The transverse-field Ising model on a cube, at Γ = 4

With Pauli matrices on 8 sites, H = C − Γ Σ Xᵢ and C = Σ J ZᵢZⱼ over 12 bonds:
J = 2 on 1–6, 2–3, 2–7, 5–8, 6–7, 7–8
J = 1 on 1–4, 3–4, 4–5
J = −1 on 1–2, 3–8, 5–6
Bound the lowest energy E₀.

Bounds are rounded outwards (lower ones down, upper ones up), and the values g(b) are rounded down before they are summed. Errors come from the printed bounds.

C is least, −12, in 2 configurations, such as {1,3,5,7} down, which frustrates 1–2, 3–8, 5–6. So −12 − 8×4 = −44 ≤ E₀ ≤ −32, the energy with every X = 1. Give each site half of its bonds' energy, of size at most ½Σ|J|. Xᵢ anticommutes with that, so E₀ ≥ −√(4² + 1.5²) − 3×√(4² + 2²) − 3×√(4² + 2.5²) − √(4² + 3²) ≥ −36.840.

No off-diagonal element is positive, so E₀ ≥ min Hψ/ψ over configurations, for any ψ > 0 (Barta). Take ψ = r^(C/2) with r = 0.887. If flipping site i raises C by 2bᵢ, then Hψ/ψ = Σ g(bᵢ) with g(b) = −b/2 − 4×0.887ᵇ, which is at least −4.949 at b = 6, −4.697 at 5, −4.477 at 4, −4.292 at 3, −4.148 at 2, −4.048 at 1, −4 at 0, −4.01 at −1, −4.085 at −2, −4.232 at −3, −4.462 at −4, −4.786 at −5, −5.214 at −6. The worst configuration at each value of C:
C | configurations | down spins of the worst | Hψ/ψ
−12 | 2 | {1,3,5,7} | g(6) + 4g(3) + 3g(2) ≥ −34.561
−10 | 6 | {2,4,5,6} | g(5) + g(4) + g(3) + 3g(2) + 2g(1) ≥ −34.006
−8 | 18 | {1,3,7} | g(6) + g(5) + g(3) + 2g(2) + g(1) + g(−1) + g(−2) ≥ −34.377
−6 | 34 | {1,3,4,5,7} | g(6) + 3g(3) + 3g(0) + g(−3) ≥ −34.057
−4 | 30 | {1,7} | g(6) + g(5) + g(2) + g(1) + 2g(−1) + 2g(−2) ≥ −34.032
−2 | 24 | {1,2} | g(5) + g(4) + g(2) + g(1) + g(−1) + 2g(−2) + g(−3) ≥ −33.782
0 | 28 | {1,3,5} | g(3) + 3g(2) + 3g(−1) + g(−6) ≥ −33.98
2 | 24 | {2,5} | g(3) + 2g(2) + g(1) + g(−1) + g(−2) + g(−4) + g(−5) ≥ −33.979
4 | 30 | {1,3} | 2g(2) + 2g(1) + g(−1) + g(−2) + g(−5) + g(−6) ≥ −34.487
6 | 34 | {1,4} | 2g(1) + 3g(0) + g(−3) + g(−5) + g(−6) ≥ −34.328
8 | 18 | {1} | g(2) + g(1) + g(−1) + 2g(−2) + g(−3) + g(−5) + g(−6) ≥ −34.608
10 | 6 | {2,3} | 2g(−1) + 3g(−2) + g(−3) + g(−4) + g(−5) ≥ −33.755
12 | 2 | {} | 3g(−2) + 4g(−3) + g(−6) ≥ −34.397
So Barta's bound is E₀ ≥ −34.608.

The eigenvector certifies −33.79018 ≤ E₀ ≤ −33.79017. It has mean X ≈ 0.95, and weight ≈ 0.031 on the 2 minima of C. Optimized Barta and Rayleigh bounds, with sizes counted after symmetry, and errors from that upper end relative to the 1.79017 that it gains below −32:
  log ψ ∝ C (1 parameter): −34.573 (44%) and −33.7826 (0.42%)
  a weight per bond (4 parameters): −34.424 (35%) and −33.7835 (0.37%)
  + ZᵢZⱼ at distance 2 (8 parameters): −33.921 (7.3%) and −33.78981 (0.020%)
  + all ZᵢZⱼ (10 parameters): −33.888 (5.5%) and −33.78999 (0.010%)
  + any function of each bᵢ (14 parameters): −33.810 (1.1%) and −33.79016 (<0.01%)
Minimizing ⟨H⟩ subject only to ⟨O†O⟩ ≥ 0 needs no enumeration. It gives −33.852 (3.5%; 34 moments) with O spanned by 1 and single Paulis, −33.852 (3.5%; 70 moments) with bond ZZ too and −33.79091 (0.041%; 398 moments, 0.2 s) with all bond strings.

The two simple lower bounds at other fields, each retuned, with wC shared out among the sites and the rest bounded by C's minimum:
Γ | w | anticommutation ≥ | r | Barta ≥ | E₀ ≤
0.25 | 0.1 | −13.51 | 0.55 | −12.41 | −12.09
1 | 0.4 | −18.02 | 0.711 | −15.09 | −13.68
3 | 1 | −30.13 | 0.8566 | −27.34 | −26.31
10 | 1 | −82.07 | 0.9516 | −81.07 | −80.74